A one-dimensional mixture of four Bose gases with contact repulsion

Spinless particles fill an infinite line, with ħ = 1, total density 1 and pair potentials λc δ(x − x′). We bound the ground-state energy per particle, E, at λ = 0.05, 0.1, 1 and 2.

Species | Density | Mass | c with A | c with B | c with C | c with D
A (boson) | 0.2 | 1 | 3 | 1 | 1 | 2
B (boson) | 0.5 | 1 | 1 | 4 | 2 | 3
C (boson) | 0.2 | 1 | 1 | 2 | 2 | 4
D (boson) | 0.1 | 2 | 2 | 3 | 4 | 4

Bounds on E and e(γ) are rounded outwards (lower ones down, upper ones up). Gaps come from the printed numbers.

A Lieb–Liniger gas of density n, inverse mass μ and coupling g has the energy density μn³e(γ)/2, with γ = g/(μn). Here e rises from γ at weak coupling to π²/3, and is enclosed from its integral equation, at the unrounded γ. The lowest state of any symmetry is bosonic, so this is a lower bound for any set of species that share μ and g. Split H into such pieces, where the μ's of those that hold a species add to at most its 1/mass, and the g's of those that hold a pair to at most its λc. The pieces' energies add to a lower bound.

λ | Piece | n | μ | g | γ | e(γ) ≥ | Energy
0.05 | ABCD | 1 | 0.21 | 0.05 | 0.238 | 0.1924 | 0.02020
0.05 | BCD | 0.8 | 0.17 | 0.05 | 0.368 | 0.2817 | 0.01226
0.05 | BD | 0.6 | 0.12 | 0.05 | 0.694 | 0.4796 | 0.00622
0.05 | A | 0.2 | 0.79 | 0.1 | 0.633 | 0.4448 | 0.00141
0.05 | B | 0.5 | 0.5 | 0.05 | 0.200 | 0.1646 | 0.00514
So E ≥ 0.0452. Unused coupling: AD 0.05, CD 0.1, DD 0.05.
0.1 | ABCD | 1 | 0.22 | 0.1 | 0.455 | 0.3377 | 0.03715
0.1 | BCD | 0.8 | 0.18 | 0.1 | 0.694 | 0.4796 | 0.02210
0.1 | BD | 0.6 | 0.0993 | 0.08 | 1.34 | 0.7963 | 0.00854
0.1 | A | 0.2 | 0.78 | 0.2 | 1.28 | 0.7699 | 0.00240
0.1 | B | 0.5 | 0.5007 | 0.12 | 0.479 | 0.3532 | 0.01105
0.1 | D | 0.1 | 0.0007 | 0.12 | 1710 | 3.282 | 1×10⁻⁶
So E ≥ 0.0812. Unused coupling: AD 0.1, BD 0.02, CD 0.2.
1 | ABCD | 1 | 0.38 | 1 | 2.63 | 1.250 | 0.2375
1 | BCD | 0.8 | 0.12 | 0.49 | 5.10 | 1.785 | 0.0548
1 | BC | 0.7 | 0.21 | 0.506 | 3.44 | 1.461 | 0.0526
1 | A | 0.2 | 0.62 | 2 | 16.1 | 2.612 | 0.0065
1 | B | 0.5 | 0.29 | 2.004 | 13.8 | 2.523 | 0.0457
1 | C | 0.2 | 0.29 | 0.004 | 0.0690 | 0.06158 | 0.0001
So E ≥ 0.397. Unused coupling: AD 1, BC 0.004, BD 1.51, CD 2.51, DD 2.51.
2 | ABCD | 1 | 0.5 | 1.95 | 3.90 | 1.563 | 0.3908
2 | ABC | 0.9 | 0.018 | 0.049 | 3.02 | 1.358 | 0.0089
2 | BC | 0.7 | 0.44 | 2.001 | 6.50 | 1.982 | 0.1496
2 | A | 0.2 | 0.482 | 4.001 | 41.5 | 2.995 | 0.0058
2 | B | 0.5 | 0.042 | 4 | 190 | 3.221 | 0.0085
So E ≥ 0.563. Unused coupling: AB 0.001, AC 0.001, AD 2.05, BD 4.05, CD 6.05, DD 6.05.

From above, a group of species shares one Lieb–Liniger wavefunction, with μ averaged over its particles and g over its pairs. Groups that overlap are independent, and add the mean field λc n n′ for each two of their species. Separate domains divide the line; n is then the density inside one, and its energy is weighted by its share.

λ | Group | Domain (share) | n | μ | g | γ | e(γ) ≤ | Energy
0.05 | A | 1 (0.88) | 5/22 | 1 | 0.15 | 0.660 | 0.4604 | 0.00238
0.05 | BC | 1 (0.88) | 35/44 | 1 | 37/245 | 0.190 | 0.1571 | 0.03479
0.05 | D | 2 (0.12) | 5/6 | 0.5 | 0.2 | 0.480 | 0.3537 | 0.00614
Mean field adds 0.00795, so E ≤ 0.0513.
0.1 | A | 1 (0.88) | 5/22 | 1 | 0.3 | 1.32 | 0.7867 | 0.00406
0.1 | BC | 1 (0.88) | 35/44 | 1 | 74/245 | 0.380 | 0.2897 | 0.06416
0.1 | D | 2 (0.12) | 5/6 | 0.5 | 0.4 | 0.960 | 0.6195 | 0.01076
Mean field adds 0.01591, so E ≤ 0.0949.
1 | A | 1 (0.89) | 20/89 | 1 | 3 | 13.4 | 2.503 | 0.0126
1 | BC | 1 (0.89) | 70/89 | 1 | 148/49 | 3.84 | 1.552 | 0.3360
1 | D | 2 (0.11) | 10/11 | 0.5 | 4 | 8.80 | 2.219 | 0.0458
Mean field adds 0.1573, so E ≤ 0.552.
2 | ABC | 1 (0.9) | 1 | 1 | 376/81 | 4.64 | 1.708 | 0.7686
2 | D | 2 (0.1) | 1 | 0.5 | 8 | 16.0 | 2.609 | 0.0652
So E ≤ 0.834.

Method | λ = 0.05 | λ = 0.1 | λ = 1 | λ = 2
E ≥, pieces of one species (0.03 s per λ) | 0.0228 | 0.0401 | 0.154 | 0.186
E ≥, pieces of up to two species (0.1 s) | 0.0388 | 0.0697 | 0.313 | 0.405
E ≥, pieces of up to three species (0.3 s) | 0.0443 | 0.0800 | 0.390 | 0.544
E ≥, pieces of up to four species (0.2 s) | 0.0452 | 0.0812 | 0.397 | 0.563
E ≤, all independent | 0.0534 | 0.1012 | 0.765 | 1.407
E ≤, one group | 0.0527 | 0.0985 | 0.589 | 0.855
E ≤, all apart | 0.0691 | 0.1274 | 0.683 | 0.943
E ≤, best grouping | 0.0513 | 0.0949 | 0.552 | 0.834
best gap/upper bound | 12% | 14% | 28% | 32%